Ground-state bootstrap of a loop of four Josephson junctions

Superconducting islands 1, 2 and 3 and the ground, 0, are joined by the junctions 1–2, 1–3 (area 2), 2–0 and 3–0. A junction of the default area, 1, has capacitance C and Josephson energy 4, in units of e²/2C. A further capacitance C joins each of 1–0, 2–0 and 3–0. H = 4nᵀc⁻¹n + V, where c is the capacitance matrix in units of C, nⱼ = −i ∂/∂φⱼ counts Cooper pairs, with no cut-off, and
  V = −4 cos φ₂ − 4 cos φ₃ − 8 cos(φ₁ − φ₃) − 4 cos(φ₁ − φ₂).
Bound the ground energy E₀ on both sides.

Bounds, including derived ones, are rounded outwards (lower ones down, upper ones up). Gaps and growth factors come from the printed numbers.

Here c = [4, −1, −2; −1, 3, 0; −2, 0, 4], so the charging energy is 1.5n₁² + n₁n₂ + 1.5n₁n₃ + 1.5n₂² + 0.5n₂n₃ + 1.375n₃². The ground state is invariant under (φ₁, φ₂, φ₃) → (−φ₁, −φ₂, −φ₃). For an angle θ, write i[H, θ] = 2κm with [θ, m] = i, and V′ = i[m, V]. The stationarity of m sin tθ is the recursion 2κt⟨m cos tθ m⟩ = ⟨V′ sin tθ⟩ − ½κt³⟨cos tθ⟩. For instance, at t = 1:
  θ = φ₁ − φ₃: κ = 1.375, m = (6n₁ + 2n₂ − 5n₃)/11, V′ = (8 sin φ₂ − 20 sin φ₃ + 88 sin(φ₁ − φ₃) + 16 sin(φ₁ − φ₂))/11
    ⟨m cos θ m⟩ = (704 + 160⟨cos φ₁⟩ − 121⟨cos(φ₁ − φ₃)⟩ + 128⟨cos(φ₂ − φ₃)⟩ − 64⟨cos(φ₁ + φ₂ − φ₃)⟩ − 160⟨cos(φ₁ − 2φ₃)⟩ + 64⟨cos(φ₁ − φ₂ − φ₃)⟩ − 704⟨cos(2φ₁ − 2φ₃)⟩ − 128⟨cos(2φ₁ − φ₂ − φ₃)⟩)/484
  θ = φ₁ − φ₂: κ = 2, m = 0.5n₁ − 0.5n₂ + 0.25n₃, V′ = −2 sin φ₂ + sin φ₃ + 2 sin(φ₁ − φ₃) + 4 sin(φ₁ − φ₂)
    ⟨m cos θ m⟩ = 0.5 + 0.25⟨cos φ₁⟩ − 0.25⟨cos(φ₁ − φ₂)⟩ + 0.25⟨cos(φ₂ − φ₃)⟩ − 0.125⟨cos(φ₁ − φ₂ + φ₃)⟩ + 0.125⟨cos(φ₁ − φ₂ − φ₃)⟩ − 0.25⟨cos(φ₁ − 2φ₂)⟩ − 0.25⟨cos(2φ₁ − φ₂ − φ₃)⟩ − 0.5⟨cos(2φ₁ − 2φ₂)⟩

For a real periodic F, H is the local energy ε = (H exp F)/exp F plus a positive form in the operators ∂ⱼ − ∂ⱼF. Take
  F = 0.9 cos φ₂ + cos φ₃ + 1.3 cos(φ₁ − φ₃) + 0.7 cos(φ₁ − φ₂)
  ∂₁F = −1.3 sin(φ₁ − φ₃) − 0.7 sin(φ₁ − φ₂)
  ∂₂F = −0.9 sin φ₂ + 0.7 sin(φ₁ − φ₂)
  ∂₃F = −sin φ₃ + 1.3 sin(φ₁ − φ₃)
  ε = −2.946875 − 1.4425 cos φ₁ − 2.65 cos φ₂ − 2.625 cos φ₃ − 6.2125 cos(φ₁ − φ₃) − 2.6 cos(φ₁ − φ₂) + 0.6075 cos 2φ₂ + 0.225 cos(φ₂ + φ₃) − 0.68 cos(φ₂ − φ₃) + 0.6875 cos 2φ₃ + 0.2925 cos(φ₁ + φ₂ − φ₃) + 0.8125 cos(φ₁ − 2φ₃) + 0.35 cos(φ₁ − φ₂ + φ₃) − 0.6425 cos(φ₁ − φ₂ − φ₃) + 0.63 cos(φ₁ − 2φ₂) + 1.161875 cos(2φ₁ − 2φ₃) + 0.455 cos(2φ₁ − φ₂ − φ₃) + 0.49 cos(2φ₁ − 2φ₂)
A sum of squares proves ε ≥ −14.52, so E₀ ≥ −14.52. With more harmonics,
  F = 0.23 cos φ₁ + 0.92 cos φ₂ + 0.9 cos φ₃ + 1.8 cos(φ₁ − φ₃) + 0.68 cos(φ₁ − φ₂) − 0.1 cos(2φ₁ − 2φ₃)
  ε = −3.94875 − 1.2931 cos φ₁ − 2.7764 cos φ₂ − 3.073 cos φ₃ + 0.039675 cos 2φ₁ + 0.1058 cos(φ₁ + φ₂) + 0.15525 cos(φ₁ + φ₃) − 5.18525 cos(φ₁ − φ₃) − 2.7458 cos(φ₁ − φ₂) + 0.6348 cos 2φ₂ + 0.207 cos(φ₂ + φ₃) − 0.819 cos(φ₂ − φ₃) + 0.556875 cos 2φ₃ + 0.423 cos(2φ₁ − φ₃) + 0.1564 cos(2φ₁ − φ₂) + 0.414 cos(φ₁ + φ₂ − φ₃) + 1.047 cos(φ₁ − 2φ₃) + 0.306 cos(φ₁ − φ₂ + φ₃) − 0.72 cos(φ₁ − φ₂ − φ₃) + 0.6256 cos(φ₁ − 2φ₂) + 1.6775 cos(2φ₁ − 2φ₃) + 0.612 cos(2φ₁ − φ₂ − φ₃) + 0.4624 cos(2φ₁ − 2φ₂) + 0.068 cos(φ₁ + φ₂ − 2φ₃) − 0.0345 cos(3φ₁ − 2φ₃) − 0.046 cos(2φ₁ + φ₂ − 2φ₃) − 0.1125 cos(2φ₁ − 3φ₃) + 0.046 cos(2φ₁ − φ₂ − 2φ₃) − 0.495 cos(3φ₁ − 3φ₃) − 0.068 cos(3φ₁ − φ₂ − 2φ₃) + 0.0275 cos(4φ₁ − 4φ₃)
Now ε ≥ −14.08, so E₀ ≥ −14.08.

At level L, an operator O combines products of up to L of V's exponentials, and of up to L − 1 with one nⱼ. Every state has ⟨O†O⟩ ≥ 0, and the ground state is stationary and has ⟨O†[H, O]⟩ ≥ 0 too. The least and greatest ⟨H⟩ that they allow bound E₀, by exactly checked semidefinite duals. The gap is from the lower bound to the best trial energy, relative to the zero-point energy, E₀ − min V ≈ 6.38.

L | operators | lower, from ⟨O†O⟩ alone | lower | upper | gap | seconds
1 | 12 | −14.12 | −14.04 | none | 0.066 | 0.07
2 | 62 | −13.640 | −13.6263 | −11.75 | 6.9×10⁻⁴ | 5

Trial states give E₀ ≤ −12.17 (a product state) and E₀ ≤ −13.6219 (all |nⱼ| ≤ 9). With constraints left out at level 2:

restriction | lower | distance from the best trial energy grows by
no exponential multiplies an nⱼ | −13.696 | ×17
⟨O†[H, O]⟩ ≥ 0 only at level 1, stationarity kept | −13.639 | ×3.9
no product of two exponentials | −13.655 | ×7.5
no new operator uses φ₁ − φ₃ | −13.640 | ×4.1
no new operator uses φ₃ | −13.635 | ×3.0

The constraints bound other means too. The last two columns are uncertified.

mean of | certified at level 2, with ⟨H⟩ ≤ the trial energy | an optimum of ⟨O†O⟩ ≥ 0 at level 1 | product state
cos(φ₁ − φ₂) | [0.7892, 0.7915] | 0.80 | 0.73
cos(φ₁ − φ₃) | [0.86321, 0.86412] | 0.86 | 0.76
cos φ₂ | [0.8172, 0.8193] | 0.82 | 0.84
cos φ₃ | [0.8255, 0.8273] | 0.83 | 0.87
n₁² | [1.1056, 1.1134] | 0.95 | 0.86
n₁n₂ | [−0.3240, −0.3179] | −0.29 | 0 within 10⁻⁴
n₃² | [1.1166, 1.1228] | 0.93 | 0.93

O = −0.7 sin φ₂ − sin φ₃ − 0.4 sin(φ₁ − φ₃) − 0.2 sin(φ₁ − φ₂) has zero mean, ⟨O[H, O]⟩ ≤ 1.752 and ⟨O²⟩ ≥ 0.523, so E₁ − E₀ ≤ 3.350 (diagonalization gives 3.143). With a flux phase of π on junction 1–3 instead, level 2 and a trial state put E₀ in [−9.650, −9.627], higher by at least 3.97. The harmonic approximation min V + ½Σω, with min V ≈ −20 and ω ≈ 3.48, 4.70, 5.18, gives −13.32, which is provably too high.